Casimir inequalities for the spin-(1, ½) Heisenberg ladder with unequal diagonals

Each cell n ∈ ℤ has spins aₙ and bₙ of lengths 1 and ½ (ħ = 1), and

H = Σₙ [4 (aₙ·aₙ₊₁ + bₙ·bₙ₊₁) + 2 aₙ·bₙ + 6 aₙ·bₙ₊₁ + 3 bₙ·aₙ₊₁].

Bound the ground-state energy per cell, e, in exact rationals by adding angular momenta.

Bounds and percentage ranges are rounded outwards (lower ends down, upper ends up), but a fraction's decimal after ≈ is rounded to the nearest. The gap and percentages come from the printed bounds.

Averaged over n, let x = ⟨aₙ·aₙ₊₁⟩, y = ⟨bₙ·bₙ₊₁⟩, z = ⟨aₙ·bₙ⟩, u = ⟨aₙ·bₙ₊₁⟩ and v = ⟨bₙ·aₙ₊₁⟩, so that e = 4x + 4y + 2z + 6u + 3v. A block here is two groups of spins, with one coupling inside each and one between them. The pairs in a group of total length A add up to [A(A + 1) − Σs(s + 1)]/2, and groups of lengths A ≥ B have a scalar product in [−B(A + 1), AB]. A block's lowest level is a linear inequality on the means, and a linear program combines these.

Single bonds give x ≥ −2, y ≥ −3/4, z ≥ −1, u ≥ −1 and v ≥ −1, so e ≥ −8 − 3 − 2 − 6 − 3 = −22.

Blocks of three spins:
- a₂·(a₁ + a₃) ≥ −1×(2 + 1), so x ≥ −3/2 (the last optimum had −2).
- (a₁ + a₂ + b₂)² ≥ 3/4 (spin ½ or more) puts its three pairs' sum at or above (3/4 − 2×2 − 3/4)/2, so x + z + u ≥ −2 (was −4).
- With a₁ + b₁ of length ½ or 3/2, 3 b₂·(a₁ + b₁) + a₁·b₁ is at least −9/4 − 1 = −13/4 or −15/4 + 1/2 = −13/4, so 3y + z + 3u ≥ −13/4 (was −25/4).
- With a₂ + b₂ of length ½ or 3/2, 3 b₁·(a₂ + b₂) + a₂·b₂ is at least −9/4 − 1 = −13/4 or −15/4 + 1/2 = −13/4, so 3y + z + 3v ≥ −13/4 (was −25/4).
- b₂·(a₁ + a₃) ≥ −½×(2 + 1), so u + v ≥ −3/2 (was −2).
Then e = (10/3)x + (2/3)(x + z + u) + (19/18)(3y + z + 3u) + (5/18)(3y + z + 3v) + (13/6)(u + v) ≥ −5 − 4/3 − 247/72 − 65/72 − 13/4 = −167/12 ≈ −13.9167. An optimal point is x = −3/2, y = −5/12, z = 1/4, u = −3/4, v = −3/4.

Blocks of four spins:
- With a₂ + b₂ of length ½ or 3/2, (a₁ + a₃)·(a₂ + b₂) + 2 a₂·b₂ is at least −3/2 − 2 = −7/2 or −9/2 + 1 = −7/2, so 2x + 2z + u + v ≥ −7/2 (was −4).
- a₂·(a₁ + a₃ + b₃) ≥ −1×(5/2 + 1), so 2x + u ≥ −7/2 (was −15/4).
- b₂·(a₁ + b₁ + a₃) ≥ −½×(5/2 + 1), so y + u + v ≥ −7/4 (was −23/12).
Then e = (5/7)(2x + 2z + u + v) + (9/7)(2x + u) + (4/7)(3y + z + 3u) + (16/7)(y + u + v) ≥ −5/2 − 9/2 − 13/7 − 4 = −90/7 ≈ −12.8571. An optimal point is x = −9/7, y = −1/4, z = 2/7, u = −13/14, v = −4/7.

Blocks of five spins:
- With a₂ + b₂ of length ½ or 3/2, 3 (a₂ + b₂)·(a₁ + a₃ + b₃) + 7 a₂·b₂ is at least −21/4 − 7 = −49/4 or −63/4 + 7/2 = −49/4, so 6x + 3y + 7z + 6u + 3v ≥ −49/4 (was −55/4).
Then e = (5/21)(6x + 3y + 7z + 6u + 3v) + (9/7)(2x + u) + (1/3)(3y + z + 3u) + (16/7)(y + u + v) ≥ −35/12 − 9/2 − 13/12 − 4 = −25/2 = −12.5. An optimal point is x = −5/4, y = −1/4, z = 1/2, u = −1, v = −1/2. Such blocks of six gain nothing in x, y, z, u and v alone.

All two-group blocks of up to six among seven consecutive spins (ordered a₁, b₁, a₂, …), with 12 unknowns, stay at −25/2.

From above, take products of blocks in which two groups at full length are coupled to their least total spin. The projection theorem gives the moments, and a bond between blocks has their product. Periods of 1, 2, 3 and 4 cells were searched.
- Single spins, repeated every two cells: point a₁, b₁ up and a₂, b₂ down. Then x = −1, y = −1/4, z = 1/2, u = −1/2 and v = −1/2, so e ≤ −17/2 = −8.5.
- Pairs: nothing lower was found.
- Up to four spins, repeated every four cells: couple a₁ + b₁ + b₃ (spin 2) with b₂ to total spin 3/2, pointing up, so that, for example, ⟨a₁·b₂⟩ = −3/4, ⟨b₁·b₂⟩ = −3/8, ⟨aᶻ₁⟩ = 9/10, ⟨bᶻ₁⟩ = 9/20 and ⟨bᶻ₂⟩ = −3/10; couple a₂ + a₄ + b₄ (spin 5/2) with a₃ to total spin 3/2, pointing down, so that, for example, ⟨a₂·a₃⟩ = −7/5, ⟨a₃·b₄⟩ = −7/10, ⟨aᶻ₂⟩ = −21/25, ⟨bᶻ₄⟩ = −21/50 and ⟨aᶻ₃⟩ = 3/5. Then x = (−2×189/250 − 2×7/5)/4 = −539/500, y = (−2×3/8 − 2×189/1000)/4 = −141/500, z = (2×1/2 + 63/250 + 27/100)/4 = 761/2000, u = (−3/4 − 2×189/500 − 7/10)/4 = −1103/2000 and v = (−3×189/500 − 9/50)/4 = −657/2000, so e ≤ −17947/2000 = −8.9735.

Numerically, weighted clusters of 10 spins certify e ≥ −11.430 (3 s for the best cluster tried), and a matrix-product state of bond dimension 32 certifies e ≤ −11.147 (1 s). The gap between the rational bounds −25/2 and −17947/2000 is 3.53, about 32% of |e| ≈ 11.147. By the numerical bounds, the rational lower bound's own error is 30 to 39% of that gap.

The matrix-product state has x = −1.2152, y = −0.2852, z = 0.4808, u = −0.7670 and v = −0.5018 (uncertified). Its excess over −25/2 is the sum of each inequality's slack times its multiplier:

inequality | slack | multiplier | product
6x + 3y + 7z + 6u + 3v ≥ −49/4 | 1.3614 | 5/21 | 0.3241
2x + u ≥ −7/2 | 0.3026 | 9/7 | 0.3891
3y + z + 3u ≥ −13/4 | 0.5742 | 1/3 | 0.1914
y + u + v ≥ −7/4 | 0.1960 | 16/7 | 0.4480

These products, from the rounded means, add up to 1.3526.

With coupling J on the v bonds, e = 4x + 4y + 2z + 6u + Jv. Other blocks then matter too:
- b₂·(a₁ + b₁ + b₃) ≥ −½×(2 + 1), so 2y + u ≥ −3/2.
- With a₂ + b₂ of length ½ or 3/2, 3 (a₁ + b₃)·(a₂ + b₂) + 5 a₂·b₂ is at least −15/4 − 5 = −35/4 or −45/4 + 5/2 = −35/4, so 3x + 3y + 5z + 6u ≥ −35/4.
- a₂·(a₁ + b₁ + a₃ + b₃) ≥ −1×(3 + 1), so 2x + u + v ≥ −4.
- With a₂ + b₂ of length ½ or 3/2, 3 (a₂ + b₂)·(a₁ + b₁ + a₃ + b₃) + 8 a₂·b₂ is at least −6 − 8 = −14 or −18 + 4 = −14, so 3x + 3y + 4z + 3u + 3v ≥ −7.

J | optimal x, y, z, u, v | e ≥
0 to 1/3 | −4/3, −1/3, 1/4, −5/6, 0 | −67/6
1/3 to 6 | −5/4, −1/4, 1/2, −1, −1/2 | −11 − (1/2)J
6 to 24 | −5/4, −1/4, 1/2, −1/2, −1 | −8 − J